Is there a bond in the 13qπ state of OH⁸⁺?

An electron in ℝ³ has H = −½Δ − 8/r_A − 1/r_B in atomic units, with A and B fixed R apart. In ξ = (r_A+r_B)/R and η = (r_B−r_A)/R, the level that becomes 13q in the united atom, 13qπ, has axial angular momentum m = 1, no node in ξ and 11 nodes in η. With its energy E(R), does W = E + 8/R have a well, or dip under its limit at infinite R?

Bounds are rounded outwards (lower ones down, upper ones up), with the well's depth rounded down and distances after "good to" up. The percentage comes from the printed numbers.

The levels 2pπ, 3dπ, … differ only in η nodes and never cross. At large R the first 11 go to A's n = 2 to 12, so 13qπ ends at −32/169 on A, with n = 13 and parabolic numbers n₁ = 0, n₂ = 11. There W ≈ −32/169 + 7/R − 429/(16R²) − 736.7/R³ (uncertified), which repels at long range through the charges 1 and 7 of the fragments.

With E = −2p²/R², 2r_Ar_B(H−E) is the sum of X = −∂(ξ²−1)∂ + 1/(ξ²−1) + p²(ξ²−1) − 9Rξ on ξ > 1 and Y = −∂(1−η²)∂ + 1/(1−η²) + p²(1−η²) − 7Rη on |η| < 1. X's lowest eigenvalue α and Y's twelfth β grow with p and cancel at the level, so 13qπ lies above a trial energy exactly when α + β > 0 there. On Laguerre and Legendre series, X and Y are diagonal plus a sum of squares. Dropping the squares beyond a cut gives exact floors under α and β, and zeroing the coefficients beyond it gives ceilings.
An uncertified scan of the curve suggests three distances, and their energies the trial value W = −0.12502, where p² = 4R + 0.06251R²:
R = 60, p² ≈ 465.04: α ≥ −481 and β ≥ 494, so α + β ≥ 13.
R = 80, p² ≈ 720.06: α ≤ −640.801 and β ≤ 640.796, so α + β ≤ −0.005.
R = 100, p² ≈ 1025.1: α ≥ −801.033 and β ≥ 801.046, so α + β ≥ 0.013.
So W is under −0.12502 at 80 but above it at 60 and 100, and has a minimum between. Shorter cuts at N Laguerre and L Legendre terms show how many that takes:
N | L | W(60) ≥ | W(80) ≤ | W(100) ≥ | well? | time
2 | 30 | −0.140405 | −0.122591 | −0.549456 | undecided | 20 ms
2 | 33 | −0.135446 | −0.124802 | −0.324617 | undecided | 20 ms
2 | 36 | −0.134988 | −0.124802 | −0.188627 | undecided | 30 ms
3 | 39 | −0.116158 | −0.125023 | −0.127778 | undecided | 20 ms
3 | 42 | −0.116158 | −0.125023 | −0.125135 | undecided | 30 ms
4 | 42 | −0.115879 | −0.125028 | −0.125003 | yes | 30 ms

Closer triples narrow it. W(68) is at least 0.00091 under W(66) and 1.3×10⁻⁵ under W(70). W(66.8) is at least 0.00015 under W(66.6) and 1.6×10⁻⁶ under W(67). W(66.74) is at least 6.3×10⁻⁷ under W(66.72) and 1.3×10⁻⁷ under W(66.76). So a minimum lies within 0.02 of 66.74, where W ≤ −0.1250938.

Here are more enclosures along 13qπ. The kinetic energy T, and W's slope, which the virial theorem gives as −(W+T)/R from unrounded values, are uncertified.
R | E | W + 32/169 | T | slope
40 | [−0.2820, −0.2819] | [0.1073, 0.1075] | 0.191 | −0.0027
53 | [−0.2559, −0.2558] | [0.0843, 0.0845] | 0.192 | −0.0016
68 | [−0.242732, −0.242731] | [0.064264, 0.064266] | 0.125 | 7.4×10⁻⁶
83 | [−0.221408, −0.221407] | [0.064326, 0.064328] | 0.125 | 2.1×10⁻⁶
103 | [−0.202671, −0.202670] | [0.064348, 0.064350] | 0.125 | 4.5×10⁻⁷

To cover the gaps between these points, note that the product RE falls as R grows, with slope −T. So a floor under E at R keeps W ≥ −0.12517 inwards as far as (RE + 8)/(−0.12517):
E(103) ≥ −0.20268 gives RW ≥ −12.87604, good to 102.87.
E(102.87) ≥ −0.20277 gives RW ≥ −12.8589499, good to 102.74.
E(102.74) ≥ −0.20287 gives RW ≥ −12.8428638, good to 102.61.
E(102.61) ≥ −0.20297 gives RW ≥ −12.8267517, good to 102.48.
E(102.48) ≥ −0.20307 gives RW ≥ −12.8106136, good to 102.35.
E(102.35) ≥ −0.20317 gives RW ≥ −12.7944495, good to 102.22.
E(102.22) ≥ −0.20327 gives RW ≥ −12.7782594, good to 102.09.
E(102.09) ≥ −0.20337 gives RW ≥ −12.7620433, good to 101.96.
E(101.96) ≥ −0.20347 gives RW ≥ −12.7458012, good to 101.83.
E(101.83) ≥ −0.20357 gives RW ≥ −12.7295331, good to 101.7.
In all, 441 steps reach 0, the shortest 0.040 long at R = 66.9. W ≥ −0.12511 takes 873 steps (16 s).

So the least W for R ≤ 103 is in [−0.12511, −0.1250938], a gap of 17% of the depth 9.32×10⁻⁵ that comes next. Leaving the well outwards costs at least 9.32×10⁻⁵ hartree, as W(103) ≥ −0.1250006. Its bottom is at least 0.064 above −32/169, so this well is only metastable.